An electron outside a charged metal sphere

The sphere has radius a = 30 and charge 2, and the electron has ℓ = 2. At height z, with the centrifugal term included, v = 0.25/z − 0.25/(z + 60) − 18/(z + 30)² + 2/(z + 30). In atomic units H = −½ d²/dz² + V on the continuum z > 0, with a hard wall at 0 and V = −v. Enclose E, the second level.

Bounds are rounded outwards (lower ones down, upper ones up). Gaps come from the printed numbers.

Near 0, v ≈ 0.25/z + 0.0425, and far out v ≈ 2/(z + 30) − 3/(z + 30)² + 13500/(z + 30)⁴.

Some values, each from the unrounded v:
z | z·v | V
0.5 | 0.271 | −0.542
2 | 0.332 | −0.166
4 | 0.407 | −0.102
9 | 0.572 | −0.0636
10 | 0.602 | −0.0602
20 | 0.844 | −0.0422
30 | 1.02 | −0.0339
40 | 1.15 | −0.0286
90 | 1.49 | −0.0165

Temple's E ≥ ⟨H⟩ − variance/(ρ − ⟨H⟩) needs a floor ρ under all but two levels. Counting nodes in a staircase below V gives ρ = −0.0275.

Lehmann's and Ritz's bounds from z (1 + (α − 0.25)z)exp(−αz), with a geometric sequence of α chosen afresh in each row. The moments (uncertified) are Ritz's, and the variance is that of the mixture with the highest Temple bound. Gaps are relative to the binding at the best upper bound.
functions | first α | ratio | ⟨z⟩ | ⟨v⟩ | variance | lower | upper | gap/binding | seconds, given the α
2 | 0.17 | 1.5 | 19.2 | 0.0508 | 1.4e-6 | −0.03787 | −0.03772 | 0.0040 | 0.02
3 | 0.2 | 1.2 | 17.9 | 0.0529 | 7.3e-8 | −0.0378534 | −0.0378463 | 1.9e-4 | 0.02
4 | 0.2 | 1.3 | 17.9 | 0.0529 | 3.6e-8 | −0.0378508 | −0.0378474 | 9.0e-5 | 0.02
6 | 0.1 | 1.2 | 17.8 | 0.0530 | 4.4e-9 | −0.03784980 | −0.03784944 | 9.5e-6 | 0.1
9 | 0.1 | 1.2 | 17.8 | 0.0530 | 3.5e-11 | −0.0378495751 | −0.0378495721 | 7.9e-8 | 0.04

So −0.0378495751 ≤ E ≤ −0.0378495721. Half of the variance comes from z < 30 with two functions, and from z < 40 with 9. The state is bound by about 1030 meV, 0.94 nm above the wall on average.

Some low levels:
level | lower | upper
1 | −0.069390 | −0.069389
2 | −0.037850 | −0.037849
3 | −0.027052 | −0.027051
4 | −0.020925 | −0.020923